43 particles with the logarithmic repulsion −ln r in a periodic 2D cell

43 identical classical particles lie in a periodic cell of area 43, which is a square. They and their images interact by v(r) = −ln r, in a uniform neutralizing background. Enclose e₀, the least value of the energy per particle e.

Bounds, including those on the frustration, are rounded outwards (lower ones down, upper ones up). Gaps come from the printed bounds.

The edges are 6.557, 6.557, and the wave exp(2πik·x) with indices (n₁ n₂) has k² = q/43, where q = n₁² + n₂². Take Ewald's split v = s + w with s = ½E₁(πr²), and let a hat denote the Fourier transform. Then e = b + ½ Σ s(r) + ½ Σ m ŵ(k). The first sum is over a particle's partners and images, averaged over particles, and the second over k ≠ 0, with m = |Σ exp(2πik·x)|²/1849. The constant is b = [−ŝ(0) − w(0)]/2 = −0.680486. Both sums are nonnegative, so e₀ ≥ −0.6805.

A Bravais lattice fits if its reciprocal basis has integer indices with determinant ±43. The best found are:
basis | q | first three r (partners) | ½ Σ s | ½ Σ m ŵ | e, at most
(4 5) (7 −2) | 41, 53 | 0.976 (2), 1.11 (2), 1.161 (2) | 0.01019 | 0.01275 | −0.65754
(1 6) (7 −1) | 37, 50 | 0.928 (2), 1.078 (2), 1.406 (2) | 0.012680 | 0.016215 | −0.65159
(5 −3) (6 5) | 34, 61 | 0.889 (2), 1.191 (2), 1.229 (2) | 0.0146 | 0.0190 | −0.6468
(5 2) (4 −7) | 29, 65 | 0.821 (2), 1.229 (2), 1.381 (2) | 0.02176 | 0.02952 | −0.6292
The best of 304 numerical descents is lower by 0.00114. A particle's nearest partners average 0.33 at 0.94, 0.28 at 1.01–1.03, 4.84 at 1.04–1.11, 0.093 at 1.13, 0.093 at 1.17 and 0.093 at 1.21, and its verified energy gives e₀ ≤ −0.65868.

Following Delsarte and Yudin, move a function g(x) = Σ g_k cos(2πk·x)/43 from the first sum to the second. Both stay nonnegative if g lies below s summed over images and g_k ≥ −ŵ(k), and the bound rises by [g₀ − g(0)]/2. Linear programs find g, and Taylor bounds on boxes prove the inequality. Gaps are relative to the 0.0218 between b and the upper bound. Unused waves have g_k = 0, so their ½ Σ m ŵ is dropped, which is listed for the best trial on the same scale. The relaxed (dual) optimum can give an unused wave an impossible m ≤ −0.002, and the first with k² < 5.5 is named.
q up to | waves | lower bound | gap | dropped | violated | seconds
13 | 44 | −0.6786 | 91% | 55% | m(4 0) = −0.20 | 0.08
26 | 88 | −0.6737 | 69% | 53% | m(5 2) = −0.34 | 0.2
45 | 144 | −0.6718 | 60% | 33% | m(7 4) = −0.098 | 0.2
90 | 292 | −0.66067 | 9.1% | under 0.1% | m(9 4) = −0.32 | 0.3
144 | 440 | −0.66036 | 7.7% | under 0.1% | m(12 2) = −0.042 | 0.7
212 | 672 | −0.66036 | 7.7% | under 0.1% | m(14 5) = −0.019 | 0.6
So −0.66036 ≤ e₀ ≤ −0.65868.

Some waves of the best certificate, with m averaged over those related by symmetry (uncertified; 0 means zero within the solvers' tolerance):
indices | number | q | k | ŵ | ŵ + g_k | m, relaxed | m, trial
(1 0) | 4 | 1 | 0.152 | 6.36 | 6.36 | 0 | 4×10⁻⁷
(1 1) | 4 | 2 | 0.216 | 2.96 | 2.95 | 0 | 9×10⁻⁷
(2 0) | 4 | 4 | 0.305 | 1.28 | 1.27 | 0 | 1×10⁻⁵
(4 0) | 4 | 16 | 0.610 | 0.133 | 0.115 | 0 | 0.00074
(4 4) | 4 | 32 | 0.863 | 0.0206 | 0.00842 | 0 | 4×10⁻⁷
(5 3) | 8 | 34 | 0.889 | 0.0168 | 0.00558 | 0 | 0.00084
(6 0) | 4 | 36 | 0.915 | 0.0137 | 0.00370 | 0 | 0.0092
(6 1) | 8 | 37 | 0.928 | 0.0124 | 0.00288 | 0 | 0.0036
(6 2) | 8 | 40 | 0.964 | 0.00921 | 0.0011 | 0 | 0.015
(5 4) | 8 | 41 | 0.976 | 0.00835 | 0.00091 | 0 | 0.0010
(6 3) | 8 | 45 | 1.023 | 0.00568 | 0 | 0.14 | 0.14
(7 0) | 4 | 49 | 1.067 | 0.00389 | 0 | 0.041 | 0.46
(5 5) | 4 | 50 | 1.078 | 0.00355 | 0 | 0.20 | 0.0017
(7 1) | 8 | 50 | 1.078 | 0.00355 | 0 | 0.23 | 0.024
(6 4) | 8 | 52 | 1.100 | 0.00295 | 0 | 0.17 | 0.25
(7 2) | 8 | 53 | 1.110 | 0.00269 | 0 | 0.098 | 0.018
(7 3) | 8 | 58 | 1.161 | 0.00170 | 0.00026 | 0 | 0.015
(6 5) | 8 | 61 | 1.191 | 0.00130 | 0.00059 | 0 | 0.012
(8 0) | 4 | 64 | 1.220 | 0.000996 | 0.00078 | 0 | 0.014
(7 4) | 8 | 65 | 1.229 | 0.000912 | 0.00074 | 0 | 0.0045
(8 1) | 8 | 65 | 1.229 | 0.000912 | 0.00081 | 0 | 2×10⁻⁵
Over all waves, and from unrounded values, the trial's ½ Σ (ŵ + g_k) m is 58% of the gap, with 10% from (4 0), and its pairs' s − g is the rest.

The infinite triangular crystal has e = −0.660559. This cell provably frustrates it, by between 0.00019 and 0.0019 per particle.